Driven two-mode Jaynes–Cummings model: third level of a sector

A doublet (σz = ±1, σ₊ = σ₋† = |↑⟩⟨↓|) couples to untruncated oscillators a and b. In units of a's quantum,
H = a†a + 0.5b†b + σz + 0.1(abσ₊ + a†b†σ₋) + 0.5(σ₊ + σ₋).
Enclose the third-lowest eigenvalue E among the states that H connects to |0,0,↓⟩ (no quanta in a, none in b).

Bounds are rounded outwards (lower ones down, upper ones up). Gaps and percentage errors come from the printed numbers.

abσ₊ annihilates |0,0,↓⟩, and σ₊ and a†b†σ₋ alternately generate |0,0,↓⟩, |0,0,↑⟩, |1,1,↓⟩, |1,1,↑⟩, |2,2,↓⟩, …. In this chain d(n) = ⟨n|H|n⟩ and β(n) = ⟨n−1|H|n⟩², counting sites from 0.
|j,j,↓⟩: d(2j) = j + 0.5j − 1 = 1.5j − 1, β(2j) = 0.01j².
|j,j,↑⟩: d(2j+1) = j + 0.5j + 1 = 1.5j + 1, β(2j+1) = 0.25.
Thus d = −1, 1, 0.5, 2.5, 2, 4, 3.5, 5.5, … and β = 0, 0.25, 0.01, 0.25, 0.04, 0.25, 0.09, 0.25, ….

For any weight q > 0, a link can lower the energy by at most qψ(n)² + (β/q)ψ(n−1)², by a completed square. So H ≥ diag R, with R(n) = d(n) − q(n) − β(n+1)/q(n+1) and q(0) = 0. For the tail, q(2j) = 0.32j and q(2j+1) = 1.25 give
R(2j) = 1.5j − 1 − 0.32j − 0.2 = 1.18j − 1.2,
R(2j+1) = 1.5j + 1 − 1.25 − 0.03125(j+1) = 1.46875j − 0.28125.
Beyond site 5, R(n) ≥ R(6) = 2.34 ≥ x = 1.129, so there the pivots of H − x, eliminated inwards by p(n) = d(n) − x − β(n+1)/p(n+1), are at least q(n). From q(6) = 0.96, rounding down:
p(5): 2.871 − 0.09/0.96 → 2.777
p(4): 0.871 − 0.25/2.777 → 0.78
p(3): 1.371 − 0.04/0.78 → 1.319
p(2): −0.629 − 0.25/1.319 → −0.819
p(1): −0.129 + 0.01/0.819 → −0.117
p(0): −2.129 + 0.25/0.117 → 0.007
With two negative pivots, Sylvester's law of inertia allows at most two levels below x, so E ≥ 1.129.

Cutting the chain after site 5 can only raise each level (Ritz). At x = 1.131, rounding up:
p(5): 2.869 → 2.869
p(4): 0.869 − 0.25/2.869 → 0.782
p(3): 1.369 − 0.04/0.782 → 1.318
p(2): −0.631 − 0.25/1.318 → −0.82
p(1): −0.131 + 0.01/0.82 → −0.118
p(0): −2.131 + 0.25/0.118 → −0.012
Three are negative, so E < 1.131.

Likewise, with more digits and enough sites to converge, for levels 1 to 4:
level | uncoupled | lower | upper
1 | −1 | −1.1184 | −1.1183
2 | 0.5 | 0.3689 | 0.3690
3 | 1 | 1.1296 | 1.1297
4 | 2 | 1.8346 | 1.8347
Levels 3 and 4 stay at least 0.704 apart.

Levels 2 to 4 have the mean spacing D ≈ 0.733. Each row is a separate certificate, whose pivots keep more digits than the worked ones.
last site kept | lower (pivots) | upper (chain cut there) | gap/D | time
2 | 1.1294 | 1.1331 | 0.0050 | 3 ms
3 | 1.12957 | 1.12971 | 1.9e-4 | 3 ms
4 | 1.129584 | 1.129612 | 3.8e-5 | 3 ms
5 | 1.12960112 | 1.12960151 | 5.3e-7 | 2 ms
6 | 1.129601340 | 1.129601355 | 2.0e-8 | 2 ms

The uncertified eigenvector's largest weights are 93.3% on |0,0,↑⟩ and 5.1% on |0,0,↓⟩, with ⟨a†a⟩ ≈ 0.0162, ⟨b†b⟩ ≈ 0.0162 and ⟨σz⟩ ≈ 0.869. Second-order perturbation theory about site 1 gives 1 + 0.25/2 + 0.01/0.5 ≈ 1.145, which is too high by 2.1% of D.